Weighted cluster bounds for the extended Hubbard model on the square lattice with flux π at n = 1

Spin-½ electrons move on an infinite two-dimensional lattice with sites A and B in each cell. Each cell's bonds, with the far end's cell offset in brackets, are of two types:
  α: A–B, B–A(1,0), with t = 1
  β: A–A(0,1), with t = 1; B–B(0,1), with t = −1
Each site has four bonds.

  H = Σ_bonds [−t T_ij + V q_i q_j] + Σ_sites (U/2) q_i²,

with T_ij = Σ_σ (c†_iσ c_jσ + h.c.) and q_i = n_i − 1. Here V = 1 and U = 6. There is n = 1 electron per site, and e is the ground-state energy per site. How well do clusters of 2 to 8 sites bound e from below?

Bounds are rounded outwards (lower ones down, upper ones up), and levels are rounded down unless marked “about”. Unless stated otherwise, gaps and percentages come from the printed numbers.

Single bonds. Sharing each site's terms equally among its bonds writes H as a sum of two-site operators h.
  α, 2 per cell: h = −T_12 + q_1 q_2 + 0.75(q_1² + q_2²). Its covalent and even ionic singlets form [[0, −2], [−2, 0.5]]. With N = 0 to 4 electrons the lowest levels are 2.5, −0.25, 0.25 − 0.25√65 ≥ −1.7656, −0.25 and 2.5.
  β, 2 per cell: the same h as α.
The minima add, so e ≥ [2 × (−1.7656) + 2 × (−1.7656)]/2 = −3.5312.

Upper bounds come from trial states. Uncorrelated sites, filled at random so as to minimize just the on-site terms, have energy 0. A Hartree–Fock state in a doubled cell (local spins up to 0.34, hardly any net spin) gives e ≤ −0.7622. Separate strips holding 7/8 of the bonds, in matrix-product states of bond dimension 120, give e ≤ −0.7898. A gap is the distance from a lower bound to −0.7898, relative to the energy 0.7898 gained over the uncorrelated sites.

Anderson's clusters. Averaging a ground state over the lattice's symmetries keeps its energy and gives equivalent terms equal means. All sites are equivalent. Symmetries may change signs of c, so within a type a hopping on a bond of opposite t counts with a minus sign. So if a cluster operator h has the same total coefficient, for each type of term, as one cell of H, then 2e = ⟨h⟩, which is at least the lowest level λ of h over all sectors of particle number and Sᶻ. Particle–hole symmetry makes a chemical potential unnecessary. A cluster's means refer to the lowest state of h, or to a mixture if there are several. The table gives the lower bound on e when each total is shared equally, and when the shares are optimized. Sites are named by position, so B10 is site B of cell (1,0).
row | sites | shape | bonds | largest sector | equal weights | optimized | gap | seconds
(a) | A00 B00 A01 | path | 1α 1β | 9 | −2.2015 | −2.0067 | 154% | <0.1
(b) | A00 B00 A01 B01 | 4-ring | 2α 2β | 36 | −1.9718 | −1.9718 | 150% | <0.1
(c) | A00 B00 B01 A10 | star | 2α 1β | 36 | −2.0349 | −1.5981 | 102% | <0.1
(d) | A00 B00 A01 B01 A02 | 4-ring, one dangling site | 2α 3β | 100 | −1.8521 | −1.5844 | 101% | 0.3
(e) | B00 A01 B01 B02 A11 | star | 2α 2β | 100 | −1.5097 | −1.1239 | 42% | 0.1
(f) | A00 B00 A01 B01 A02 B02 | two 4-rings | 3α 4β | 400 | −1.7288 | −1.5690 | 99% | 0.6
(g) | A00 B00 A01 B01 B02 A11 | 4-ring, two dangling sites | 3α 3β | 400 | −1.5727 | −1.1147 | 41% | 1
(h) | A00 B00 A01 B01 A02 B02 A11 | two 4-rings, one dangling site | 4α 4β | 1225 | −1.5391 | −1.1068 | 40% | 2
(i) | A00 B00 A01 B01 A02 B02 A10 A11 | three 4-rings | 5α 5β | 4900 | −1.4928 | −1.1026 | 40% | 44
(j) | B00 A01 B01 A02 B02 B03 A11 A12 | two 4-rings, two dangling sites | 4α 5β | 4900 | −1.4733 | −1.0710 | 36% | 7
With equal weights (f), (g) and (h) each lose to some smaller cluster. Optimized, (e) with 5 sites beats every equal-weight row. At equal size, optimized (c) beats (b), (e) beats (d), (g) beats (f) and (j) beats (i) despite having fewer bonds.

Number the sites as listed, from 1. Row (a) has bonds α 12, β 13. Its optimized weights round to
  h = −2 T_12 − 2 T_13 + 5.41 q_1² + 0.3 q_2² + 0.29 q_3² + 2 q_1 q_2 + 2 q_1 q_3.
With 0, 1, 2, … electrons the lowest levels are about 10.00, −0.40, −4.014, −4.013, −4.014, −0.40, 10.00. The proved minimum gives e ≥ −4.0136/2 = −2.0068. A separate certificate, not shown, has less rounded coefficients, and its own minimum over all particle numbers gives −2.0067.

Row (e) has bonds α 23 35, β 13 34. Its optimized weights round to
  h = −2(T_23 + T_35)/2 + 2(T_13 + T_34)/2 + 0.29(q_1² + q_4²)/2 + 0.29(q_2² + q_5²)/2 + 5.42 q_3² + 2(q_2 q_3 + q_3 q_5)/2 + 2(q_1 q_3 + q_3 q_4)/2.
The levels are about 10.00, 0.12, −2.247, −2.17, −2.18, −2.248, −2.18, −2.17, −2.247, 0.12, 10.00. The proved minimum gives e ≥ −2.2479/2 ≥ −1.1240. A separate certificate with less rounded coefficients gives −1.1239.

Row (g) has bonds α 12 34 46, β 13 24 45. Its optimized weights round to
  h = −0.03 T_12 − 0.99 T_34 − 0.98 T_46 − 0.03 T_13 + 0.99 T_24 + 0.98 T_45 − 0.02 q_1² + 0.25 q_2² + 0.25 q_3² + 5.37 q_4² + 0.08 q_5² + 0.07 q_6² − 0.02 q_1 q_2 + 1.12 q_3 q_4 + 0.9 q_4 q_6 − 0.02 q_1 q_3 + 1.12 q_2 q_4 + 0.9 q_4 q_5.
The levels are about 10.00, 0.14, −2.220, −2.220, −2.230, −2.229, −2.229, −2.229, −2.230, −2.220, −2.220, 0.14, 10.00. The proved minimum gives e ≥ −2.2297/2 ≥ −1.1149. A separate certificate with less rounded coefficients gives −1.1147.

Row (j) has bonds α 23 37 45 58, β 13 24 35 56 78. In its certificate, h is the sum over rows of the coefficient times the average of the operators.
operators | equal share | mean at equal shares (uncertified) | optimized coefficient, rounded
T_ij on β bonds, total −2:
  −T_13, −T_56 | 2/5 | 0.70 | −0.9
  T_24, T_78 | 2/5 | 1.39 | −0.02
  −T_35 | 1/5 | 0.86 | −1.08
q_i², total 6:
  q_1², q_6² | 1/4 | 0.09 | 0.11
  q_2², q_4², q_7², q_8² | 1/2 | 0.34 | 0.27
  q_3², q_5² | 1/4 | 0.41 | 5.62
q_i q_j on β bonds, total 2:
  q_1 q_3, q_5 q_6 | 2/5 | −0.06 | 1.29
  q_2 q_4, q_7 q_8 | 2/5 | −0.19 | −0.09
  q_3 q_5 | 1/5 | −0.12 | 0.8
The terms that leave no choice add −2(T_23 + T_37 + T_45 + T_58)/4 + 2(q_2 q_3 + q_3 q_7 + q_4 q_5 + q_5 q_8)/4.
The levels are about 10.00, 3.55, −0.87, −1.61, −2.148, −2.130, −2.138, −2.131, −2.142, −2.131, −2.138, −2.130, −2.148, −1.61, −0.87, 3.55, 10.00. The proved minimum gives e ≥ −2.1480/2 = −1.0740. A separate certificate with less rounded coefficients gives −1.0710. Equal weights let ⟨T_24⟩ exceed ⟨−T_13⟩ by 0.69, and the optimum brings both to about 0.84.

Reweighting (j) gains 0.4023, or 59% of its gap at equal weights. By the unrounded bounds of separate runs, reweighting only q_i² gives 32% of that gain, only T_ij gives 27% and only q_i q_j gives 10%. Reweighting all but q_i² gives 29%, all but T_ij gives 61% and all but q_i q_j gives 94%.

The gap 0.2812 of (j) splits among the terms of H by the difference of their uncertified means (each T as on the first bond of its type):
term | coefficient per site | mean in the bound | in the best trial state | part of the gap
T_ij on α bonds | −1 | 0.89402 | 0.72626 | 0.1678
T_ij on β bonds | −1 | 0.84447 | 0.70690 | 0.1376
q_i² | 3 | 0.27524 | 0.25447 | −0.0623
q_i q_j on α bonds | 1 | −0.08025 | −0.05627 | 0.0240
q_i q_j on β bonds | 1 | −0.07798 | −0.06381 | 0.0142
These approximate parts add up to 0.2813.

Result: −1.0710 ≤ e ≤ −0.7898, a gap of 36%. The lower bound comes from the separate certificate for row (j). The best mean-field energy found, −0.7622, is too high by 0.0276 to 0.3088.